Raising a lower bound with T1 and T2 operators, a few at a time: two C–H σ bonds and one lone pair of diazirine with its C–H5 bond stretched to 1.95 Å

Diazirine (CH₂N₂, SMILES C1N=N1, with its heavy atoms numbered from the left), with its C–H5 bond stretched from 1.08 to 1.95 Å. Bond lengths in Å: C–H4 1.08. We keep 6 electrons in 5 localized RHF/6-31G orbitals, and freeze the other 16. Filled in the mean field: 1 = σ(C–H4), 2 = sp(N3), 3 = σ(C–H5). Empty: 4 = σ*(C–H5), 5 = σ*(C–H4).

Let a_p and b_p remove an up and a down electron from orbital p, and E_pq = a_p†a_q + b_p†b_q. Then H = Σ h_pq E_pq + ½ Σ (pq|rs) (E_pq E_rs − δ_qr E_ps) is defined by these rounded integrals, with h_pq = h_qp and (pq|rs) = (qp|rs) = (rs|pq). Any others are set to zero. That can drop small repulsion integrals, apart from their mean field, which we add to h. With that and the rounding, this H is only a model of the active space. Energies are in millihartree.
h11 = −2653, h22 = −2412, h33 = −2051, h44 = −1847, h55 = −1681, h12 = 12, h13 = −59, h14 = −8, h15 = −207, h23 = 3, h24 = −2, h25 = 1, h34 = −333, h35 = −15, h45 = −15
(11|11) = 703, (11|22) = 242, (11|33) = 344, (11|44) = 362, (11|55) = 644, (22|22) = 782, (22|33) = 215, (22|44) = 235, (22|55) = 240, (33|33) = 486, (33|44) = 482, (33|55) = 332, (44|44) = 509, (44|55) = 350, (55|55) = 644
(13|13) = 20, (14|14) = 23, (15|15) = 153, (24|24) = 4, (34|34) = 165, (35|35) = 18, (45|45) = 19
(11|12) = −8, (11|13) = −17, (11|14) = −21, (11|15) = 25, (11|24) = 3, (11|25) = −2, (11|34) = 123, (11|35) = 35, (11|45) = −2, (22|12) = 2, (22|13) = −4, (22|14) = −7, (22|15) = 29, (22|24) = −4, (22|25) = 2, (22|34) = 48, (22|35) = −9, (22|45) = −22, (33|12) = −2, (33|13) = 29, (33|14) = 27, (33|15) = 63, (33|23) = −3, (33|34) = 10, (33|35) = −14, (33|45) = 2, (44|12) = −2, (44|13) = 23, (44|14) = 22, (44|15) = 77, (44|23) = −3, (44|34) = 5, (44|35) = −16, (44|45) = −3, (55|12) = −7, (55|13) = −20, (55|14) = −21, (55|15) = −14, (55|24) = 2, (55|34) = 118, (55|35) = 33, (55|45) = −5
(13|14) = 20, (13|15) = 23, (13|34) = 10, (13|35) = 3, (13|45) = 9, (14|15) = 11, (14|34) = 4, (14|35) = 6, (14|45) = 13, (15|25) = −2, (15|34) = 42, (15|35) = −20, (15|45) = −16, (24|34) = −2, (34|35) = 6, (34|45) = −16, (35|45) = 14

E₀ is the lowest energy of this finite-basis H for N↑ = 3 up and N↓ = 3 down electrons. Write u_p = a_p†a_p and d_p = b_p†b_p for the occupations. ⟨H⟩ is linear in the moments, the expectation values of normal-ordered products, which make up the reduced density matrices (RDMs). As H is real, we can take the state to be real, so that a product and its adjoint have the same moment. We also average every state over exchanging up and down, so that ⟨d1⟩ = ⟨u1⟩ and so on. Minimizing ⟨H⟩ over all values of the moments that meet a chosen set of necessary conditions is a semidefinite program, and gives a lower bound (the variational 2-RDM method, or bootstrap).

The N-representability conditions that we impose are:
- Sum rules: ⟨(N↑ − 3)X⟩ = ⟨(N↓ − 3)X⟩ = 0, where X is 1, a_p†a_q or b_p†b_q.
- The square O†O has ⟨O†O⟩ ≥ 0 for every real combination O of the operators in a chosen basis, so that their moment matrix ⟨A†B⟩ is positive semidefinite. It has a block for each way of changing N↑ and N↓, up to exchanging them: a†a (with b†b and 1), a†b, aa, ba, a†a†, a†b†, a and a†. Complete blocks give the P (pair), Q (hole pair) and G (particle–hole) conditions.

For a cubic operator O, the three-body terms cancel in the anticommutator {O†, O} = O†O + OO†, which we take as its square. So ⟨{O†, O}⟩ ≥ 0 is one more condition on the same moments (Erdahl). Cubic operators in the basis get blocks of their own, with entries ⟨{A†, B}⟩. The blocks are a†aa (with b†ba) and b†aa, which if complete give the T2 condition, and aaa and baa, which give T1.

This H is small enough to diagonalize, so we do that first. To make a trial state, we take the main kets of the exact lowest state, and optimize and round their amplitudes. This trial state, which we don't normalize, gives an upper bound. In its kets, pq creates the singlet pair a_p†b_q† + a_q†b_p†, and pp creates a_p†b_p†.
ψ = 1000|11 22 33⟩ − 271|11 22 44⟩ − 83|22 33 55⟩ + 24|22 44 55⟩ − 23|11 22 45⟩ − 20|15 22 34⟩ − 14|13 22 55⟩ − 10|22 33 44⟩ − 10|22 33 45⟩ − 9|11 22 55⟩ − 7|14 22 33⟩ − 7|14 22 35⟩ + 5|14 22 55⟩ + 5|22 35 44⟩ − 4|13 22 44⟩ − 3|11 22 35⟩ − 3|15 22 33⟩ + 3|15 22 44⟩ − 2|11 23 44⟩ − 2|11 33 44⟩
Its energy is U ≈ −9158.578, and its correlation energy, counted from its first ket, is 62. The orbitals hold 1.98, 2.00, 1.86, 0.14 and 0.02 electrons. By the gap we mean U minus the lower bound, and by a gain or loss a rise or fall of the lower bound. We also use E₀ to judge our progress and decide when to stop.

We start with every linear and quadratic operator in the basis. The bound is then −9159.481.

At each step we look for single operators or small groups that would rule out the current minimizer, and shortlist them, mainly by cheap estimates that use ψ. We try each candidate by solving again, and keep the one that raises the bound most per operator. Those that we show or work through are picked afterwards: the winner, and a sample that favours large gains and violations. Choices are made before rounding, and ties or very near ties are broken arbitrarily. Gains, losses and computed bounds follow from the rounded gaps, so a very small gain or loss shows as zero. Moments, matrix entries, weights and other diagnostics are each rounded from unrounded values, so they can disagree in the last digits, or show as zero when small. Numbers are computed in floating point unless they are called proved. Proved bounds are rounded outwards, and the windows between them come from the printed numbers, as do percentages. By the minimizer we mean the optimal moments, taken near their analytic centre if they aren't unique.

The dual solution is a certificate: it writes ⟨H⟩ as the bound plus nonnegative terms, such as weighted squares. A term's slack is its value in ψ, so the slacks add up to the gap and show where the bound, or ψ, falls short. In a tight certificate, an operator's square can therefore have a large weight only if the operator nearly annihilates ψ. A certificate's split into squares isn't unique, so squares that we quote in different places can come from different splits. If a square averages to −v at the minimizer, forcing it up to zero should raise the bound by about kv²/2, where k is its stiffness. A new operator often gains more than that, since it allows other squares too. One extra solve gives the stiffness of every square: 1/k = gᵀ(∇²Φ)⁻¹g, where g is the gradient of that average with respect to the independent moments, and Φ = −μ Σ log det is the interior-point solver's barrier, summed over the blocks and scalar inequalities, at the central path's point with μ = gap/200.

Step 1. The gap is 0.903. We try 12 candidates, and show 7.
Slack in each block or other part of the certificate, leaving out any that rounds to zero: a†a 0.61, a†b 0.14, ba 0.05, a†a† 0.02, a†b† 0.08.
Terms with most slack, taking at most one from each block: the square of u5 + d5 + 0.98 u1 − 1.75 + … with weight 234 has 0.23; the square of a1†b5 + 0.94 a5†b5 + 0.89 a1†b1 − 0.24 a3†b5 + … with weight 205 has 0.12; the square of a1†b1† + 0.17 a3†b3† + 0.16 a1†b5† + 0.16 a5†b1† + … with weight 235 has 0.06.
The off-diagonal moments that lower the minimizer's energy most, relative to ψ, are ⟨a1†b3†b4a5⟩ = −0.024 (−0.019 in ψ; coefficient 168 in ⟨H⟩, counting every term with this moment), ⟨a1†b1†b4a4⟩ = −0.022 (−0.009 in ψ; coefficient 46 in ⟨H⟩) and ⟨a1†b1†b5a5⟩ = −0.0844 (−0.0825 in ψ; coefficient 306 in ⟨H⟩).
add | lowest eigenvector of the enlarged matrix | eigenvalue −v | eigenvector's square in ψ | k | kv²/2 | gain
b1†a5a1, b3†a5a3 | 0.9 b1†a5a1 + 0.5 b3†a5a3 | −0.00019 | 0.00011 | 720000 | 0.013 | 0.011
b1†a5a3, b3†a4a1, b3†a5a1 | b3†a5a1 + 0.1 b1†a5a3 − 0.07 b3†a4a1 | −0.00033 | 0.00046 | 390000 | 0.021 | 0.019
b1†a5a3, b3†a4a1, b3†a5a1, b3†a4a3 | 0.8 b3†a5a1 − 0.6 b3†a4a3 + 0.1 b1†a5a3 − 0.06 b3†a4a1 | −0.00065 | 0.00037 | 620000 | 0.13 | 0.200
b1†a5a3, b3†a4a1, b3†a5a1, b3†a4a3, b4†a5a3 | 0.8 b3†a5a1 − 0.6 b3†a4a3 + 0.1 b1†a5a3 − 0.06 b3†a4a1 + … | −0.00076 | 0.00029 | 640000 | 0.18 | 0.289
b1†a5a3, b3†a5a1, b3†a4a3 | 0.7 b3†a4a3 − 0.7 b3†a5a1 − 0.1 b1†a5a3 | −0.00043 | 0.00052 | 700000 | 0.065 | 0.080
b1a4a1, b4a4a1, b3a5a1, b3a4a3, b3a5a3 | 0.8 b3a4a3 − 0.6 b3a5a1 − 0.1 b1a4a1 + 0.06 b3a5a3 + … | −0.00075 | 0.00029 | 630000 | 0.18 | 0.290
b1a4a1, b3a5a1, b3a4a3, b3a5a3 | 0.8 b3a4a3 − 0.6 b3a5a1 − 0.1 b1a4a1 + 0.06 b3a5a3 | −0.00065 | 0.00037 | 610000 | 0.13 | 0.200
We keep b1†a5a3, b3†a4a1, b3†a5a1, b3†a4a3 and b4†a5a3.

Step 2. The gap is 0.614. We try 26 candidates, and show 8.
Terms with most slack: the square of a3†a4 + b3†b4 + 0.77 u5 − 1.26 + … with weight 158 has 0.17; the square of b3†a5a1 − 0.98 b3†a4a3 + 0.11 b1†a5a3 − 0.07 b3†a4a1 + … with weight 363 has 0.07.
The minimizer has ⟨u5⟩ = 0.0089 (0.0086 in ψ) and ⟨a1†b5†b3a4⟩ = −0.0006 (−0.0002 in ψ; coefficient 24 in ⟨H⟩). For A = b3a5a4 and B = b5a5a1,
⟨{A†, A}⟩ = 1 − ⟨u3⟩ − ⟨u4⟩ − ⟨u5⟩ + ⟨u3d4⟩ + ⟨u3d5⟩ + ⟨u4u5⟩ = −0.00011
⟨{A†, B}⟩ = ⟨a1†b5†b3a4⟩ = −0.00059, ⟨{B†, B}⟩ = 1 − ⟨u1⟩ − 2⟨u5⟩ + ⟨u1u5⟩ + ⟨u1d5⟩ + ⟨u5d5⟩ = 0.0006
So O = A + 0.6B has ⟨{O†, O}⟩ = −0.00060, against 0.00028 in ψ.
Adding b5a5a1 and b3a5a4 would give the enlarged matrix the lowest eigenvalue −0.00045, whose eigenvector's square has stiffness 350000, which suggests a gain of 0.035. They gain 0.026, and separately they gain 0.000 and 0.003.
Other candidates:
add | eigenvector | −v | in ψ | k | kv²/2 | gain
b1†a3a1, b4†a5a1, b4†a4a3 | 0.7 b1†a3a1 − 0.5 b4†a5a1 + 0.4 b3†a5a1 + 0.3 b4†a4a3 + … | −0.00064 | 0.000028 | 300000 | 0.061 | 0.080
b1†a4a1 | 0.8 b3†a4a3 + 0.6 b1†a4a1 − 0.2 b3†a5a1 + … | −0.00011 | 0.000030 | 300000 | 0.002 | 0.004
b1†a5a1 | 0.7 b3†a5a1 − 0.5 b3†a4a3 + 0.4 b1†a5a1 + 0.07 b1†a5a3 + … | −0.000074 | 0.000068 | 970000 | 0.003 | 0.015
b3†a3a1 | b3†a3a1 + 0.3 b3†a5a1 − 0.1 b3†a4a3 − 0.07 b4†a5a3 + … | −0.00049 | 0.00011 | 190000 | 0.023 | 0.019
b5†a3a1 | 0.8 b3†a5a1 − 0.6 b3†a4a3 + 0.06 b1†a5a3 − 0.016 b5†a3a1 + … | −0.00020 | 0.00014 | 1500000 | 0.030 | 0.069
b5†a5a4 | 0.8 b5†a5a4 − 0.4 b3†a5a1 + 0.4 b3†a4a3 + 0.03 b4†a5a3 + … | −0.00050 | 0.000063 | 260000 | 0.033 | 0.038
b1a4a1, b5a5a1, b3a5a4 | 0.8 b3a5a4 + 0.5 b5a5a1 − 0.04 b1a4a1 | −0.00056 | 0.00014 | 350000 | 0.055 | 0.037
We keep b5†a3a1, which takes two electrons from σ(C–H4) and σ(C–H5) and puts one into σ*(C–H4).

Step 3. The gap is 0.545. We try 26 candidates, and show 11.
Slack by part: a†a 0.34, a†b 0.04, ba 0.05, a†a† 0.02, a†b† 0.07, b†aa 0.03.
The minimizer has ⟨u5⟩ = 0.0090 (0.0086 in ψ) and ⟨a1†b5†b3a4⟩ = −0.0006 (−0.0002 in ψ; coefficient 24 in ⟨H⟩). For A = b3a5a4, B = b5a5a1 and C = b1a4a1,
⟨{A†, A}⟩ = 1 − ⟨u3⟩ − ⟨u4⟩ − ⟨u5⟩ + ⟨u3d4⟩ + ⟨u3d5⟩ + ⟨u4u5⟩ = −0.0001
⟨{A†, B}⟩ = ⟨a1†b5†b3a4⟩ = −0.00063, ⟨{B†, B}⟩ = 1 − ⟨u1⟩ − 2⟨u5⟩ + ⟨u1u5⟩ + ⟨u1d5⟩ + ⟨u5d5⟩ = 0.0004
⟨{A†, C}⟩ = −⟨a1†b1†b5a3⟩ = 0.002, ⟨{B†, C}⟩ = ⟨a1†b4†b5a5⟩ = 0.002, ⟨{C†, C}⟩ = 1 − 2⟨u1⟩ − ⟨u4⟩ + ⟨u1u4⟩ + ⟨u1d1⟩ + ⟨u1d4⟩ = 0.07
So O = A + 0.7B − 0.05C has ⟨{O†, O}⟩ = −0.0010, against 0.00021 in ψ.
Adding b1a4a1, b5a5a1 and b3a5a4 would give eigenvalue −0.00064 and stiffness 340000, so we expect 0.070. They gain 0.042, and separately they gain 0.000, 0.000 and 0.002.
Other candidates:
add | eigenvector | −v | in ψ | k | kv²/2 | gain
b1†a3a1 | 0.7 b1†a3a1 + 0.7 b3†a5a1 − 0.3 b3†a4a3 + 0.06 b1†a5a3 + … | −0.00026 | 0.00019 | 160000 | 0.005 | 0.006
b1†a5a1 | 0.7 b1†a5a1 + 0.7 b3†a5a1 − 0.2 b3†a4a3 − 0.06 b3†a4a1 + … | −0.00012 | 0.000076 | 220000 | 0.002 | 0.003
b1†a4a3 | 0.8 b1†a4a3 − 0.6 b3†a4a3 + 0.3 b3†a5a1 + 0.1 b1†a5a3 + … | −0.00017 | 0.000069 | 390000 | 0.006 | 0.007
b3†a3a1 | 0.9 b3†a3a1 + 0.4 b3†a5a1 − 0.1 b3†a4a3 − 0.07 b4†a5a3 + … | −0.00050 | 0.00011 | 140000 | 0.018 | 0.017
b3†a3a1, b5†a5a1, b5†a4a3 | 0.8 b3†a3a1 + 0.5 b5†a4a3 + 0.3 b3†a5a1 − 0.2 b5†a5a1 + … | −0.00083 | 0.000071 | 180000 | 0.062 | 0.066
b3†a5a3 | 0.8 b3†a5a3 − 0.6 b3†a5a1 + 0.2 b3†a4a3 + 0.1 b3†a4a1 + … | −0.00044 | 0.000064 | 150000 | 0.015 | 0.027
b4†a5a1 | 0.8 b3†a5a1 − 0.5 b3†a4a3 − 0.4 b4†a5a1 + 0.06 b1†a5a3 + … | −0.000092 | 0.000073 | 2700000 | 0.011 | 0.028
b4†a4a3 | 0.7 b3†a4a3 − 0.6 b3†a5a1 + 0.4 b4†a4a3 − 0.05 b1†a5a3 + … | −0.000080 | 0.000029 | 3100000 | 0.010 | 0.030
b5†a5a4 | 0.8 b5†a5a4 − 0.4 b3†a5a1 + 0.4 b3†a4a3 + 0.03 b4†a5a3 + … | −0.00053 | 0.000049 | 190000 | 0.027 | 0.032
b5a5a1, b3a5a4 | 0.8 b3a5a4 + 0.6 b5a5a1 | −0.00052 | 0.00020 | 350000 | 0.047 | 0.031
We keep b5†a5a4, which takes two electrons from σ*(C–H5) and σ*(C–H4) and puts one into σ*(C–H4).

Step 4. The gap is 0.513. We try 26 candidates, and show 7.
The minimizer has ⟨a1†a4†a5a3⟩ = −0.0075 (−0.0062 in ψ; coefficient −132 in ⟨H⟩). For A = b3†a5a3, B = b3†a4a1 and C = b5†a3a1,
⟨{A†, A}⟩ = ⟨u3⟩ + ⟨u3u5⟩ − ⟨u3d3⟩ − ⟨u3d5⟩ = 0.00063
⟨{A†, B}⟩ = ⟨a1†a4†a5a3⟩ = −0.0075, ⟨{B†, B}⟩ = ⟨u3⟩ + ⟨u1u4⟩ − ⟨u1d3⟩ − ⟨u3d4⟩ = 0.075
⟨{A†, C}⟩ = ⟨a1†b3†b5a5⟩ = 0.013, ⟨{B†, C}⟩ = −⟨a3†b3†b5a4⟩ = 0.02, ⟨{C†, C}⟩ = ⟨u5⟩ + ⟨u1u3⟩ − ⟨u1d5⟩ − ⟨u3d5⟩ = 0.92
So O = A + 0.1B − 0.02C has ⟨{O†, O}⟩ = −0.00035, against 0.00022 in ψ.
Adding b3†a5a3 would give eigenvalue −0.00052 and stiffness 140000, so we expect 0.019. It gains 0.031.
Other candidates:
add | eigenvector | −v | in ψ | k | kv²/2 | gain
b1†a4a1 | 0.8 b1†a4a1 + 0.5 b3†a5a1 − 0.2 b5†a5a4 + 0.1 b1†a5a3 + … | −0.00045 | 0.000085 | 250000 | 0.025 | 0.060
b1†a4a3 | 0.8 b1†a4a3 − 0.6 b3†a4a3 + 0.2 b3†a5a1 + 0.1 b1†a5a3 + … | −0.00015 | 0.000071 | 370000 | 0.004 | 0.005
b3†a5a4 | 0.7 b3†a5a1 − 0.5 b5†a5a4 − 0.4 b3†a4a3 + 0.03 b3†a5a4 + … | −0.000055 | 0.000046 | 2200000 | 0.003 | 0.012
b4†a3a1 | 0.8 b3†a5a1 − 0.5 b5†a5a4 + 0.3 b3†a4a3 − 0.06 b4†a3a1 + … | −0.00017 | 0.000040 | 510000 | 0.007 | 0.011
b4†a5a4 | 0.7 b4†a5a4 − 0.6 b5†a5a4 + 0.3 b3†a4a3 − 0.06 b3†a5a1 + … | −0.00033 | 0.000023 | 110000 | 0.006 | 0.009
b5a5a1, b3a5a4 | 0.8 b3a5a4 + 0.6 b5a5a1 | −0.00015 | 0.00020 | 480000 | 0.005 | 0.007
We keep b1†a4a1, which takes two electrons from σ(C–H4) and σ*(C–H5) and puts one into σ(C–H4). The new certificate has b1†a4a1 in the square of b5†a5a4 − 0.92 b1†a4a1 − 0.85 b3†a5a1 + 0.06 b3†a4a1 + …, with weight 145, and its cross terms with b1†a4a1 supply 15 of the coefficient 92 of ⟨d4a1†a3⟩ in ⟨H⟩.

Step 5. The gap is 0.453. We try 24 candidates, and show 9.
Terms with most slack: the square of a3†a4 + b3†b4 + 0.56 u5 − 0.89 + … with weight 183 has 0.16; the square of b3†a5a1 − 0.75 b3†a4a3 − 0.27 b5†a5a4 + 0.22 b1†a4a1 + … with weight 491 has 0.034.
(a) The minimizer has ⟨a1†b4†b1a4⟩ = −0.0005 (−0.0001 in ψ; coefficient 46 in ⟨H⟩) and ⟨u4⟩ = 0.0700 (0.0697 in ψ). For A = b4a3a1 and B = b1a4a3,
⟨{A†, A}⟩ = 1 − ⟨u1⟩ − ⟨u3⟩ − ⟨u4⟩ + ⟨u1u3⟩ + ⟨u1d4⟩ + ⟨u3d4⟩ = 0.00027
⟨{A†, B}⟩ = −⟨a1†b4†b1a4⟩ = 0.00050, ⟨{B†, B}⟩ = 1 − ⟨u1⟩ − ⟨u3⟩ − ⟨u4⟩ + ⟨u1d3⟩ + ⟨u1d4⟩ + ⟨u3u4⟩ = 0.00027
So O = A − B has ⟨{O†, O}⟩ = −0.00046, against 0.00055 in ψ.
Adding b4a3a1 and b1a4a3 would give eigenvalue −0.00023 and stiffness 98000, so we expect 0.003. They gain 0.001.
(b) The minimizer has ⟨a3†b5†b4a5⟩ = −0.0004 (0.0001 in ψ; coefficient 56 in ⟨H⟩) and ⟨u4d5⟩ = 0.0021 (0.0016 in ψ). For A = b4†a4a3, B = b5†a5a4, C = b3†a5a1 and D = b4†a5a3,
⟨{A†, A}⟩ = ⟨u4⟩ + ⟨u3u4⟩ − ⟨u3d4⟩ − ⟨u4d4⟩ = 0.00067
⟨{A†, B}⟩ = ⟨a3†b5†b4a5⟩ = −0.00042, ⟨{B†, B}⟩ = ⟨u5⟩ + ⟨u4u5⟩ − ⟨u4d5⟩ − ⟨u5d5⟩ = 0.00054
⟨{A†, C}⟩ = 0, ⟨{B†, C}⟩ = −⟨a1†b5†b3a4⟩ = 0.00040, ⟨{C†, C}⟩ = ⟨u3⟩ + ⟨u1u5⟩ − ⟨u1d3⟩ − ⟨u3d5⟩ = 0.0009
⟨{A†, D}⟩ = ⟨u3a4†a5⟩ − ⟨d4a4†a5⟩ = −0.0051, ⟨{B†, D}⟩ = −⟨a3†b5†b4a4⟩ = −0.0010, ⟨{C†, D}⟩ = −⟨a1†b4†b3a3⟩ = 0.0020, ⟨{D†, D}⟩ = ⟨u4⟩ + ⟨u3u5⟩ − ⟨u3d4⟩ − ⟨u4d5⟩ = 0.074
So O = A + B − 0.5C + 0.1D has ⟨{O†, O}⟩ = −0.00049, against 0.00052 in ψ.
Adding b4†a4a3 would give eigenvalue −0.00036 and stiffness 71000, so we expect 0.005. It gains 0.032.
(c) The minimizer has ⟨u4d5⟩ = 0.0021 (0.0016 in ψ) and ⟨u4d4⟩ = 0.0689 (0.0685 in ψ). For A = b4†a5a4 and B = b3†a4a1,
⟨{A†, A}⟩ = ⟨u4⟩ + ⟨u4u5⟩ − ⟨u4d4⟩ − ⟨u4d5⟩ = 0.000259
⟨{A†, B}⟩ = ⟨a1†b4†b3a5⟩ = 0.00478, ⟨{B†, B}⟩ = ⟨u3⟩ + ⟨u1u4⟩ − ⟨u1d3⟩ − ⟨u3d4⟩ = 0.074
So O = A − 0.06B has ⟨{O†, O}⟩ = −0.000048, against 0.00014 in ψ.
Adding b4†a5a4 would give eigenvalue −0.00028 and stiffness 310000, so we expect 0.012. It gains 0.027.
Gains from other candidates: b1†a5a1 → 0.005; b1†a4a3 → 0.007; b3†a3a1 → 0.004; b3†a5a3 → 0.028; b4†a5a1 → 0.026; b5†a5a3 → 0.015.
We keep b4†a4a3, which takes two electrons from σ(C–H5) and σ*(C–H5) and puts one into σ*(C–H5).

Step 6. The gap is 0.421. We try 24 candidates, and show 7.
(a) The minimizer has ⟨a1†a4†a5a3⟩ = −0.0074 (−0.0062 in ψ; coefficient −132 in ⟨H⟩) and ⟨a1†b3†b4a5⟩ = −0.0222 (−0.0189 in ψ; coefficient 168 in ⟨H⟩). For A = b3†a5a3, B = b1†a4a1, C = b3†a4a1 and D = b5†a3a1,
⟨{A†, A}⟩ = ⟨u3⟩ + ⟨u3u5⟩ − ⟨u3d3⟩ − ⟨u3d5⟩ = 0.00093
⟨{A†, B}⟩ = 0, ⟨{B†, B}⟩ = ⟨u1⟩ + ⟨u1u4⟩ − ⟨u1d1⟩ − ⟨u1d4⟩ = 0.00111
⟨{A†, C}⟩ = ⟨a1†a4†a5a3⟩ = −0.0074, ⟨{B†, C}⟩ = ⟨a1†a3⟩ − ⟨d1a1†a3⟩ − ⟨d4a1†a3⟩ = 0.0002, ⟨{C†, C}⟩ = ⟨u3⟩ + ⟨u1u4⟩ − ⟨u1d3⟩ − ⟨u3d4⟩ = 0.075
⟨{A†, D}⟩ = ⟨a1†b3†b5a5⟩ = 0.0135, ⟨{B†, D}⟩ = −⟨a1†b3†b4a5⟩ = 0.0222, ⟨{C†, D}⟩ = −⟨a3†b3†b5a4⟩ = 0.022, ⟨{D†, D}⟩ = ⟨u5⟩ + ⟨u1u3⟩ − ⟨u1d5⟩ − ⟨u3d5⟩ = 0.92
So O = A + 0.5B + 0.1C − 0.03D has ⟨{O†, O}⟩ = −0.00028, against 0.000082 in ψ.
Adding b3†a5a3 would give eigenvalue −0.00036 and stiffness 190000, so we expect 0.012. It gains 0.028.
(b) The minimizer has ⟨a1†b4†b1a4⟩ = −0.00043 (−0.00010 in ψ; coefficient 46 in ⟨H⟩) and ⟨u4⟩ = 0.06998 (0.06968 in ψ). For A = b4a3a1 and B = b1a4a3,
⟨{A†, A}⟩ = 1 − ⟨u1⟩ − ⟨u3⟩ − ⟨u4⟩ + ⟨u1u3⟩ + ⟨u1d4⟩ + ⟨u3d4⟩ = 0.00030
⟨{A†, B}⟩ = −⟨a1†b4†b1a4⟩ = 0.00043, ⟨{B†, B}⟩ = 1 − ⟨u1⟩ − ⟨u3⟩ − ⟨u4⟩ + ⟨u1d3⟩ + ⟨u1d4⟩ + ⟨u3u4⟩ = 0.00037
So O = A − 0.9B has ⟨{O†, O}⟩ = −0.00017, against 0.00050 in ψ.
Adding b4a3a1 and b1a4a3 would give eigenvalue −0.00010 and stiffness 110000, so we expect 0.001. They gain 0.000.
Gains from other candidates: b1†a3a1 → 0.003; b1†a4a3 → 0.020; b3†a3a1 → 0.004; b4†a3a1 → 0.013; b5†a5a3 → 0.003.
We keep b3†a5a3, which takes two electrons from σ(C–H5) and σ*(C–H4) and puts one into σ(C–H5). The new certificate has b3†a5a3 in the square of b3†a5a3 + 0.91 b1†a4a1 + 0.21 b3†a4a3 + 0.06 b1†a5a3 + …, with weight 151, and its cross terms with b3†a5a3 supply −18 of the coefficient −80 of ⟨d5a1†a3⟩ in ⟨H⟩.

Step 7. The gap is 0.393. We try 27 candidates, and show 8.
add | eigenvector | −v | in ψ | k | kv²/2 | gain
b3†a3a1 | 0.8 b3†a3a1 + 0.5 b3†a5a1 − 0.2 b3†a5a3 + 0.1 b3†a4a3 + … | −0.00040 | 0.000072 | 75000 | 0.006 | 0.015
b4†a3a1 | 0.6 b3†a5a3 + 0.6 b3†a5a1 + 0.4 b3†a4a1 − 0.1 b4†a3a1 + … | −0.00021 | 0.000017 | 360000 | 0.008 | 0.024
b4†a5a1 | 0.5 b5†a5a4 − 0.5 b4†a5a1 + 0.5 b1†a4a1 + 0.5 b3†a5a3 + … | −0.00020 | 0.00019 | 200000 | 0.004 | 0.010
b4†a5a1, b5†a4a1 | 0.5 b5†a5a4 − 0.5 b4†a5a1 + 0.5 b1†a4a1 + 0.3 b3†a5a3 + … | −0.00041 | 0.00011 | 180000 | 0.015 | 0.030
b4†a5a4 | 0.8 b4†a5a4 − 0.4 b5†a5a4 − 0.3 b3†a5a3 − 0.3 b1†a4a1 + … | −0.00035 | 0.000044 | 620000 | 0.038 | 0.093
b5†a4a1 | 0.7 b5†a5a4 + 0.5 b1†a4a1 + 0.3 b3†a5a3 − 0.04 b5†a4a1 + … | −0.000093 | 0.000051 | 1500000 | 0.006 | 0.019
b5†a5a3 | 0.6 b3†a5a3 + 0.5 b1†a4a1 + 0.3 b3†a5a1 + 0.3 b5†a5a3 + … | −0.00013 | 0.000059 | 250000 | 0.002 | 0.008
b4a3a1, b3a5a3 | b4a3a1 + 0.06 b3a5a3 | −0.000083 | 0.00015 | 460000 | 0.002 | 0.002
We keep b4†a5a4, which takes two electrons from σ*(C–H5) and σ*(C–H4) and puts one into σ*(C–H5). The new certificate has b4†a5a4 in the square of b3†a5a3 − 0.99 b4†a5a4 + 0.64 b1†a4a1 − 0.48 b3†a4a3 + …, with weight 188.

Step 8. The gap is 0.300. We try 25 candidates, and show 11.
Slack by part: a†a 0.144, a†b 0.032, ba 0.025, a†a† 0.010, a†b† 0.048, b†aa 0.041.
Terms with most slack: the square of a1†a5 + b1†b5 − 0.5 u5 + 0.77 + … with weight 221 has 0.08; the square of a3†b4 + 0.41 a4†b4 − 0.28 a1†b1 − 0.27 a4†b3 + … with weight 111 has 0.027; the square of b3†a4a3 − 0.9 b3†a5a1 + 0.57 b4†a5a4 − 0.5 b3†a5a3 + … with weight 265 has 0.025.
(a) The minimizer has ⟨d3a1†a4⟩ = −0.0079 (−0.0064 in ψ; coefficient 108 in ⟨H⟩). For A = b3†a4a3, B = b3†a3a1, C = b3†a4a1 and D = b4†a3a1,
⟨{A†, A}⟩ = ⟨u3⟩ + ⟨u3u4⟩ − ⟨u3d3⟩ − ⟨u3d4⟩ = 0.00040
⟨{A†, B}⟩ = −⟨u3a1†a4⟩ + ⟨d3a1†a4⟩ = −0.00032, ⟨{B†, B}⟩ = ⟨u3⟩ + ⟨u1u3⟩ − ⟨u1d3⟩ − ⟨u3d3⟩ = 0.00028
⟨{A†, C}⟩ = ⟨u4a1†a3⟩ − ⟨d3a1†a3⟩ = −0.00016, ⟨{B†, C}⟩ = ⟨u1a3†a4⟩ − ⟨d3a3†a4⟩ = 0.00047, ⟨{C†, C}⟩ = ⟨u3⟩ + ⟨u1u4⟩ − ⟨u1d3⟩ − ⟨u3d4⟩ = 0.0742
⟨{A†, D}⟩ = ⟨a1†b3†b4a4⟩ = 0.0035, ⟨{B†, D}⟩ = ⟨a3†a4⟩ − ⟨d1a3†a4⟩ − ⟨d3a3†a4⟩ = 0.0023, ⟨{C†, D}⟩ = −⟨a3†b3†b4a4⟩ = 0.2519, ⟨{D†, D}⟩ = ⟨u4⟩ + ⟨u1u3⟩ − ⟨u1d4⟩ − ⟨u3d4⟩ = 0.923
So O = A + 0.9B + 0.22C − 0.07D has ⟨{O†, O}⟩ = −0.00026, against 0.00017 in ψ.
Adding b3†a3a1 and b4†a3a1 would give eigenvalue −0.00044 and stiffness 180000, so we expect 0.017. They gain 0.063, and separately they gain 0.021 and 0.031.
(b) The minimizer has ⟨a1†b4†b1a4⟩ = −0.0005 (−0.0001 in ψ; coefficient 46 in ⟨H⟩). For A = b1†a3a1, B = b4†a4a3 and C = b3†a5a3,
⟨{A†, A}⟩ = ⟨u1⟩ + ⟨u1u3⟩ − ⟨u1d1⟩ − ⟨u1d3⟩ = 0.00041
⟨{A†, B}⟩ = ⟨a1†b4†b1a4⟩ = −0.00049, ⟨{B†, B}⟩ = ⟨u4⟩ + ⟨u3u4⟩ − ⟨u3d4⟩ − ⟨u4d4⟩ = 0.00079
⟨{A†, C}⟩ = ⟨a1†b3†b1a5⟩ = −0.00033, ⟨{B†, C}⟩ = −⟨a3†b4†b5a4⟩ = −0.00030, ⟨{C†, C}⟩ = ⟨u3⟩ + ⟨u3u5⟩ − ⟨u3d3⟩ − ⟨u3d5⟩ = 0.00109
So O = A + 0.7B + 0.5C has ⟨{O†, O}⟩ = −0.00016, against 0.00050 in ψ.
Adding b1†a3a1 would give eigenvalue −0.00028 and stiffness 160000, so we expect 0.006. It gains 0.013.
Gains from other candidates: b1†a3a1, b3†a3a1 and b4†a3a1 → 0.089; b1†a5a1 → 0.010; b1†a5a4 → 0.015; b3†a3a1 → 0.021; b4†a3a1 → 0.031; b4†a5a1 → 0.012; b5†a4a1 → 0.022; b5†a4a3 → 0.010; b4a3a1 and b1a4a3 → 0.001.
We keep b3†a3a1 and b4†a3a1. To see why b3†a4a1 and b4†a3a1 go together, note that b3†a4a1|11 22 44⟩ = −b4†a3a1|11 22 33⟩. These kets have amplitudes −271 and 1000 in ψ, so they cancel in b3†a4a1 − 0.27 b4†a3a1. Its square averages to 0.0060 in ψ, against 0.075 for b3†a4a1 alone.

Step 9. The gap is 0.237. We try 27 candidates, and show 7.
add | eigenvector | −v | in ψ | k | kv²/2 | gain
b1†a3a1 | 0.7 b1†a3a1 + 0.5 b4†a4a3 − 0.3 b1†a4a1 + 0.3 b3†a5a1 + … | −0.00040 | 0.00012 | 180000 | 0.014 | 0.026
b1†a5a1 | 0.7 b4†a5a4 − 0.6 b1†a5a1 − 0.2 b3†a5a1 − 0.2 b4†a4a3 + … | −0.00030 | 0.000077 | 240000 | 0.011 | 0.014
b1†a4a3 | 0.8 b1†a4a3 − 0.4 b3†a4a3 − 0.4 b4†a4a3 + 0.2 b3†a3a1 + … | −0.00021 | 0.000018 | 1000000 | 0.022 | 0.042
b2†a4a2 | 0.8 b3†a4a3 + 0.5 b2†a4a2 + 0.3 b4†a4a3 − 0.2 b5†a5a4 + … | −0.000011 | 0.000017 | 4200000 | <0.001 | 0.004
b4†a5a1 | 0.5 b4†a5a1 − 0.4 b3†a5a1 − 0.4 b5†a5a4 − 0.4 b3†a3a1 + … | −0.00016 | 0.000065 | 570000 | 0.007 | 0.027
b4a3a1, b5a4a1, b1a4a3 | 0.7 b1a4a3 − 0.7 b4a3a1 + 0.3 b5a4a1 | −0.00019 | 0.00020 | 210000 | 0.004 | 0.003
b4a3a1, b1a4a3, b5a5a3 | 0.7 b4a3a1 − 0.7 b1a4a3 + 0.05 b5a5a3 | −0.00024 | 0.00020 | 180000 | 0.005 | 0.004
We keep b1†a4a3, which takes two electrons from σ(C–H5) and σ*(C–H5) and puts one into σ(C–H4). Since b1†a4a3 puts an electron into the nearly full σ(C–H4), and its adjoint puts an electron into the nearly full σ(C–H5), both nearly annihilate ψ, and its square averages to only 0.0008 there. The new certificate has b1†a4a3 in the square of b1†a4a3 − 0.42 b3†a4a3 − 0.32 b4†a4a3 − 0.31 b3†a5a3 + …, with weight 296.

Step 10. The gap is 0.195. We try 30 candidates, and show 10.
Slack by part: a†a 0.080, a†b 0.040, ba 0.028, a†a† 0.006, a†b† 0.013, b†aa 0.028.
Terms with most slack: the square of a1†a5 + b1†b5 + 0.15 a3†a4 + 0.2 + … with weight 406 has 0.05; the square of a3†b4 + 0.41 a4†b4 + 0.28 a1†b4 − 0.27 a4†b3 + … with weight 160 has 0.028; the square of b4a4 − 0.69 b5a5 + 0.26 b3a3 − 0.2 b5a4 + … with weight 113 has 0.017.
add | eigenvector | −v | in ψ | k | kv²/2 | gain
b1†a3a1 | 0.7 b1†a3a1 + 0.5 b4†a4a3 − 0.5 b1†a4a1 + 0.2 b5†a5a4 + … | −0.00035 | 0.00010 | 170000 | 0.010 | 0.024
b1†a5a1 | 0.7 b1†a5a1 − 0.7 b4†a5a4 + 0.2 b4†a4a3 − 0.2 b3†a3a1 + … | −0.00026 | 0.000065 | 410000 | 0.014 | 0.022
b1†a5a4 | 0.6 b1†a4a3 + 0.5 b3†a4a3 + 0.4 b4†a5a4 + 0.008 b1†a5a4 + … | −0.000038 | 0.000041 | 16000000 | 0.012 | 0.011
b2†a5a3 | 0.8 b3†a5a3 − 0.5 b4†a5a4 + 0.2 b1†a4a1 − 0.014 b2†a5a3 + … | −0.000012 | 0.000019 | 29000000 | 0.002 | 0.004
b3†a4a2 | 0.9 b3†a4a3 + 0.3 b4†a4a3 + 0.1 b3†a4a1 − 0.017 b3†a4a2 + … | −0.000020 | 0.000019 | 21000000 | 0.004 | 0.007
b3†a5a4 | 0.6 b4†a4a3 − 0.5 b4†a5a4 + 0.4 b3†a4a3 + 0.04 b3†a5a4 + … | −0.000092 | 0.000028 | 1800000 | 0.008 | 0.015
b4†a5a1 | 0.5 b4†a5a4 + 0.5 b4†a5a1 − 0.4 b3†a5a1 − 0.3 b3†a5a3 + … | −0.00016 | 0.000025 | 1300000 | 0.017 | 0.036
b4†a3a2 | 0.9 b3†a4a3 + 0.3 b4†a4a3 + 0.1 b3†a4a1 − 0.005 b4†a3a2 + … | −0.000021 | 0.000019 | 20000000 | 0.004 | 0.007
b5†a4a1 | 0.6 b1†a4a3 + 0.5 b1†a4a1 + 0.4 b5†a5a4 − 0.04 b5†a4a1 + … | −0.00011 | 0.000035 | 4300000 | 0.026 | 0.032
b4a3a1, b1a4a3, b4a4a3 | 0.7 b4a3a1 − 0.6 b1a4a3 + 0.4 b4a4a3 | −0.00017 | 0.00016 | 410000 | 0.006 | 0.006
We keep b4†a5a1, which takes two electrons from σ(C–H4) and σ*(C–H4) and puts one into σ*(C–H5). Since b4†a5a1 takes an electron from the nearly empty σ*(C–H4), and its adjoint puts an electron into the nearly full σ(C–H4), both nearly annihilate ψ, and its square averages to only 0.0004 there. The new certificate has b4†a5a1 in the square of b3†a5a1 − 0.76 b1†a4a3 − 0.3 b4†a5a4 − 0.29 b4†a5a1 + …, with weight 529, and its cross terms with b4†a5a1 supply 303 of the coefficient 492 of ⟨d1a3†a4⟩ in ⟨H⟩.

Step 11. The gap is 0.159. We try 30 candidates, and show 9.
(a) The minimizer has ⟨a1†b4†b1a4⟩ = −0.0005 (−0.0001 in ψ; coefficient 46 in ⟨H⟩). For A = b4a3a1, B = b1a4a3 and C = b5a5a3,
⟨{A†, A}⟩ = 1 − ⟨u1⟩ − ⟨u3⟩ − ⟨u4⟩ + ⟨u1u3⟩ + ⟨u1d4⟩ + ⟨u3d4⟩ = 0.00042
⟨{A†, B}⟩ = −⟨a1†b4†b1a4⟩ = 0.00047, ⟨{B†, B}⟩ = 1 − ⟨u1⟩ − ⟨u3⟩ − ⟨u4⟩ + ⟨u1d3⟩ + ⟨u1d4⟩ + ⟨u3u4⟩ = 0.00037
⟨{A†, C}⟩ = −⟨a1†b4†b5a5⟩ = −0.0020, ⟨{B†, C}⟩ = ⟨a1†b4†b5a5⟩ = 0.0020, ⟨{C†, C}⟩ = 1 − ⟨u3⟩ − 2⟨u5⟩ + ⟨u3u5⟩ + ⟨u3d5⟩ + ⟨u5d5⟩ = 0.07
So O = A − B + 0.05C has ⟨{O†, O}⟩ = −0.00038, against 0.00038 in ψ.
Adding b4a3a1, b1a4a3 and b5a5a3 would give eigenvalue −0.00018 and stiffness 360000, so we expect 0.006. They gain 0.006, though none of them helps alone.
(b) The minimizer has ⟨a1†b4†b1a4⟩ = −0.0005 (−0.0001 in ψ; coefficient 46 in ⟨H⟩). For A = b1†a3a1, B = b4†a4a3, C = b4†a5a3 and D = b3†a4a1,
⟨{A†, A}⟩ = ⟨u1⟩ + ⟨u1u3⟩ − ⟨u1d1⟩ − ⟨u1d3⟩ = 0.00043
⟨{A†, B}⟩ = ⟨a1†b4†b1a4⟩ = −0.00047, ⟨{B†, B}⟩ = ⟨u4⟩ + ⟨u3u4⟩ − ⟨u3d4⟩ − ⟨u4d4⟩ = 0.00076
⟨{A†, C}⟩ = ⟨a1†b4†b1a5⟩ = 0.0001, ⟨{B†, C}⟩ = ⟨u3a4†a5⟩ − ⟨d4a4†a5⟩ = −0.0052, ⟨{C†, C}⟩ = ⟨u4⟩ + ⟨u3u5⟩ − ⟨u3d4⟩ − ⟨u4d5⟩ = 0.074
⟨{A†, D}⟩ = −⟨a1†b4†b3a3⟩ = 0.0022, ⟨{B†, D}⟩ = −⟨a1†b4†b3a3⟩ = 0.0022, ⟨{C†, D}⟩ = 0, ⟨{D†, D}⟩ = ⟨u3⟩ + ⟨u1u4⟩ − ⟨u1d3⟩ − ⟨u3d4⟩ = 0.075
So O = A + B + 0.1C − 0.06D has ⟨{O†, O}⟩ = −0.00029, against 0.00046 in ψ.
Adding b1†a3a1 would give eigenvalue −0.00033 and stiffness 530000, so we expect 0.029. It gains 0.034.
Gains from other candidates: b1†a5a1 → 0.015; b1†a5a4 → 0.005; b2†a3a1 → 0.001; b3†a4a2 → 0.006; b4†a4a1 → 0.008; b5†a4a1 → 0.025; b5†a5a3 → 0.021.
We keep b1†a3a1, which takes two electrons from σ(C–H4) and σ(C–H5) and puts one into σ(C–H4).

Step 12. The gap is 0.125. We try 30 candidates, and show 6.
Slack by part: a†a 0.049, a†b 0.019, ba 0.017, a†a† 0.005, a†b† 0.020, b†aa 0.015.
Terms with most slack: the square of a1†a5 + b1†b5 + 0.26 a3†a4 + 0.26 b3†b4 + … with weight 281 has 0.038; the square of a3†b3† + 0.29 a1†b3† + 0.29 a3†b1† + 0.27 a4†b4† + … with weight 268 has 0.013.
add | eigenvector | −v | in ψ | k | kv²/2 | gain
b3†a2a1 | 0.6 b3†a3a1 + 0.6 b3†a5a1 − 0.3 b4†a5a1 − 0.012 b3†a2a1 + … | −0.0000090 | 0.000010 | 22000000 | 0.001 | 0.002
b3†a5a4 | 0.6 b4†a4a3 + 0.4 b4†a5a1 − 0.4 b3†a5a3 + 0.06 b3†a5a4 + … | −0.000050 | 0.000011 | 4900000 | 0.006 | 0.015
b4†a2a1 | 0.5 b1†a4a1 + 0.4 b4†a5a4 − 0.3 b3†a4a1 − 0.002 b4†a2a1 + … | −0.0000051 | 0.0000085 | 37000000 | <0.001 | 0.001
b4†a5a2 | 0.8 b4†a5a4 − 0.2 b3†a5a3 − 0.2 b5†a5a4 − 0.03 b4†a5a2 + … | −0.0000051 | 0.000012 | 16000000 | <0.001 | 0.001
b5†a4a1 | 0.6 b1†a4a1 + 0.4 b5†a5a4 + 0.4 b4†a5a4 − 0.05 b5†a4a1 + … | −0.000041 | 0.000037 | 7500000 | 0.006 | 0.012
b5†a4a3 | 0.6 b5†a4a3 + 0.5 b5†a5a4 + 0.4 b4†a5a4 − 0.3 b3†a5a3 + … | −0.00012 | 0.000040 | 560000 | 0.004 | 0.011
We keep b3†a5a4, which takes two electrons from σ*(C–H5) and σ*(C–H4) and puts one into σ(C–H5).

Step 13. The gap is 0.110. We try 28 candidates, and show 9.
add | eigenvector | −v | in ψ | k | kv²/2 | gain
b1†a5a1, b5†a4a1, b5†a4a3 | 0.6 b5†a4a3 + 0.5 b5†a5a4 − 0.4 b1†a5a1 − 0.3 b1†a3a1 + … | −0.00017 | 0.000010 | 450000 | 0.007 | 0.023
b1†a3a2 | 0.9 b1†a4a3 − 0.3 b4†a4a3 − 0.2 b1†a3a1 + 0.03 b1†a3a2 + … | −0.0000053 | 0.0000080 | 22000000 | <0.001 | 0.001
b1†a5a4, b5†a4a1, b5†a4a3 | 0.7 b5†a4a3 + 0.6 b5†a5a4 + 0.3 b4†a5a4 − 0.2 b3†a5a3 + … | −0.00017 | 0.000013 | 410000 | 0.006 | 0.023
b2†a5a1 | 0.6 b4†a5a1 − 0.4 b3†a5a3 + 0.3 b3†a4a3 − 0.1 b2†a5a1 + … | −0.0000054 | 0.000010 | 6600000 | <0.001 | 0.000
b4†a2a1 | 0.5 b1†a4a1 + 0.5 b4†a5a4 + 0.4 b4†a5a1 − 0.002 b4†a2a1 + … | −0.0000047 | 0.0000088 | 48000000 | 0.001 | 0.001
b4†a3a2 | 0.9 b3†a4a3 + 0.4 b4†a5a1 − 0.2 b1†a4a3 − 0.004 b4†a3a2 + … | −0.0000095 | 0.0000042 | 35000000 | 0.002 | 0.004
b5†a4a1 | 0.5 b1†a4a1 + 0.4 b5†a5a4 + 0.4 b1†a4a3 − 0.04 b5†a4a1 + … | −0.000038 | 0.000016 | 7700000 | 0.006 | 0.011
b5†a4a3 | 0.6 b5†a5a4 + 0.6 b5†a4a3 + 0.4 b4†a5a4 − 0.2 b3†a5a3 + … | −0.00010 | 0.000026 | 500000 | 0.003 | 0.010
b5†a5a3 | 0.5 b3†a5a3 − 0.5 b1†a4a3 − 0.5 b5†a5a3 + 0.3 b1†a3a1 + … | −0.000093 | 0.0000055 | 890000 | 0.004 | 0.008
We keep b5†a4a1, which takes two electrons from σ(C–H4) and σ*(C–H5) and puts one into σ*(C–H4).

Step 14. The gap is 0.099. We try 27 candidates.
As a check, we then solve for each operator not yet in block b†aa, with these gains: b1†a2a1 → 0.000; b1†a5a1 → 0.006; b1†a3a2 → 0.001; b1†a4a2 → 0.001; b1†a5a2 → 0.000; b1†a5a4 → 0.008; b2†a2a1 → 0.001; b2†a3a1 → 0.001; b2†a4a1 → 0.001; b2†a5a1 → 0.001; b2†a3a2 → 0.000; b2†a4a2 → 0.000; b2†a5a2 → 0.001; b2†a4a3 → 0.001; b2†a5a3 → 0.002; b2†a5a4 → 0.001; b3†a2a1 → 0.002; b3†a3a2 → 0.000; b3†a4a2 → 0.003; b3†a5a2 → 0.001; b4†a2a1 → 0.001; b4†a4a1 → 0.003; b4†a3a2 → 0.003; b4†a4a2 → 0.000; b4†a5a2 → 0.001; b5†a2a1 → 0.000; b5†a5a1 → 0.002; b5†a3a2 → 0.000; b5†a4a2 → 0.000; b5†a5a2 → 0.000; b5†a4a3 → 0.007; b5†a5a3 → 0.007.
The best of these is also the best of our candidates. We keep b1†a5a4, which takes two electrons from σ*(C–H5) and σ*(C–H4) and puts one into σ(C–H4). Note that (b1†a3a1)†|15 22 34⟩ = −(b1†a5a4)†|11 22 33⟩ and (b1†a3a1)†|14 22 35⟩ = (b1†a5a4)†|11 22 33⟩. In ψ, |15 22 34⟩, |14 22 35⟩ and |11 22 33⟩ have amplitudes −20, −7 and 1000, so they cancel in the adjoint of b1†a3a1 − 0.013 b1†a5a4. Its square averages to 0.00023 in ψ, against 0.00040 for b1†a3a1 alone.

In tables, O combines the new operators, and perhaps some already in the basis, so that its square has a negative average at the minimizer.

Steps 15 to 17, showing only what we keep:
step | gap | add | O | ⟨{O†, O}⟩ | in ψ | gain
15 | 0.091 | b4†a4a1 | b5†a5a4 − 0.3 b4†a4a1 + 0.05 b1†a5a3 − 0.04 b5†a4a1 − 0.01 b5†a3a1 − 0.004 b1†a5a4 | −0.000033 | 0.000011 | 0.008
16 | 0.083 | b1†a5a1 | b1†a3a1 + 0.9 b1†a5a1 + 0.6 b3†a5a3 − 0.1 b4†a5a4 + 0.07 b5†a4a1 − 0.015 b1†a5a4 | −0.000094 | 0.000026 | 0.006
17 | 0.077 | b5†a5a3 | b4†a4a1 − b5†a5a3 + 0.9 b4†a4a3 + 0.06 b3†a5a4 + 0.037 b1†a5a4 | −0.00011 | 0.00010 | 0.008

With 22 operators added, the bound is −9158.647 and the gap is 0.069. We stop here, because little is left to gain in this way.

To judge what completing one block would gain, we can add up kv²/2 over the negative eigenvectors that it would have at the last minimizer:
block | lowest eigenvalue | Σ kv²/2 | gain
a†aa | −0.00021 | 0.047 | 0.054
b†aa | −0.000033 | 0.002 | 0.014
aaa | 0 | 0 | 0.000
baa | −0.000032 | 0.002 | 0.014
Completing every cubic block would leave a gap of 0.015.

To see which of the first 16 choices still matter, we take each out of the final basis in turn:
operators | gain when added | loss if removed now
b1†a5a3, b3†a4a1, b3†a5a1, b3†a4a3, b4†a5a3 | 0.289 | 0.154
b5†a3a1 | 0.069 | 0.026
b5†a5a4 | 0.032 | 0.018
b1†a4a1 | 0.060 | 0.003
b4†a4a3 | 0.032 | 0.004
b3†a5a3 | 0.028 | 0.003
b4†a5a4 | 0.093 | 0.006
b3†a3a1, b4†a3a1 | 0.063 | 0.050
b1†a4a3 | 0.042 | 0.018
b4†a5a1 | 0.036 | 0.008
b1†a3a1 | 0.034 | 0.006
b3†a5a4 | 0.015 | 0.003
b5†a4a1 | 0.011 | 0.003
b1†a5a4 | 0.008 | 0.018
b4†a4a1 | 0.008 | 0.010
b1†a5a1 | 0.006 | 0.008

The sum-of-squares certificate for the conditions that we chose, rounded to rational numbers and verified in exact arithmetic, proves E₀ ≥ −9158.647. These are some of its main squares:
weight | operator | slack
350 | a3†b3† + 0.27 a1†b3† + 0.27 a3†b1† + 0.27 a4†b4† + … | 0.009
174 | b4a4 + 0.26 b3a3 − 0.18 b5a4 − 0.18 b4a5 + … | 0.006
515 | b4†a5a1 − 0.46 b3†a5a1 − 0.3 b1†a4a3 + 0.25 b1†a3a1 + … | 0.001
429 | b1†a5a1 − 0.52 b3†a4a3 − 0.4 b5†a5a4 − 0.22 b4†a4a1 + … | 0.001
363 | b1†a4a3 − 0.52 b5†a5a4 + 0.48 b3†a5a1 + 0.42 b4†a5a4 + … | 0.001
261 | b5†a5a3 − 0.86 b4†a4a1 + 0.69 b1†a3a1 + 0.55 b3†a3a1 + … | 0.004
Note that b4a4|11 22 44⟩ = b3a3|11 22 33⟩. These kets have amplitudes −271 and 1000 in ψ, so they cancel in b4a4 + 0.27 b3a3. Its square averages to 0.00022 in ψ, against 0.068 for b4a4 alone.

With the trial state, we have proved −9158.647 ≤ E₀ ≤ −9158.577, a window of 0.070, or 0.11% of ψ's correlation energy. Our earlier diagonalization gave E₀ ≈ −9158.593, so the lower bound is off by 0.054 and the upper by 0.016.